Frustrating spins 1/2 on a 9-site fragment of the simple cubic lattice

All 9 sites have spin s = 1/2. H = Σ J Sᵢ·Sⱼ over 11 bonds:
J = 3 on 1–2, 3–4, 5–6, 5–7, 5–8
J = −1 on 2–6, 4–6, 7–9, 8–9
J = x on 1–5, 3–5
As x rises from 0, bound the first point x* at which the ground state's total spin changes.

Bounds are rounded outwards (lower ones down, upper ones up), and the intercepts and slopes of the states' lines are rounded up.

Write H = A + xB. For x ≤ 0, Lieb–Mattis applies to the sublattices {1,3,5} and {2,4,6,7,8,9}, of spins 3×1/2 = 3/2 and 6×1/2 = 3, so S = 3/2. Let E be the lowest energy with S = 3/2, and F that of the other 4 sectors. Certified diagonalization (<0.1 s) gives, at x = 0:
S | multiplets | energy ≥ | slope ⟨B⟩ ≤
1/2 | 42 | −7.768 | 0.054
3/2 | 48 | −8.764 | 0.082
5/2 | 27 | −5.960 | −0.058
7/2 | 8 | −3.118 | −0.262
9/2 | 1 | 2.749 | 0.501

Split B into solvable pieces, with S(…) summing spins:
  S₅·S(1,3) ≥ −(1/2)×(1 + 1) = −1
So B ≥ −1. By Weyl, F ≥ −7.768 − x while E's state at x = 0 gives E ≤ −8.763 + 0.082x, so x* ≥ 0.995/1.082 ≥ 0.919.

E and F are concave, so they lie above their chords and below their states' lines ⟨A⟩ + x⟨B⟩. The spin holds while one of E's lines is under F's chords, and has changed once one of F's lines is under E's chords.
x = 2: E ≥ −8.831 with line −8.501 − 0.164x, and F ≥ −7.954 (S = 1/2) with line −7.434 − 0.259x.
  [0, 2] is safe: at worst, where two of E's lines meet at 0.262/0.246, −8.675 < −7.868.

So S = 3/2 for every x up to 2, and x* is larger, if it exists. Classical spins start to cant near 0.500. Further diagonalization finds a ground state with S = 3/2 at x = 3, 5 and 10.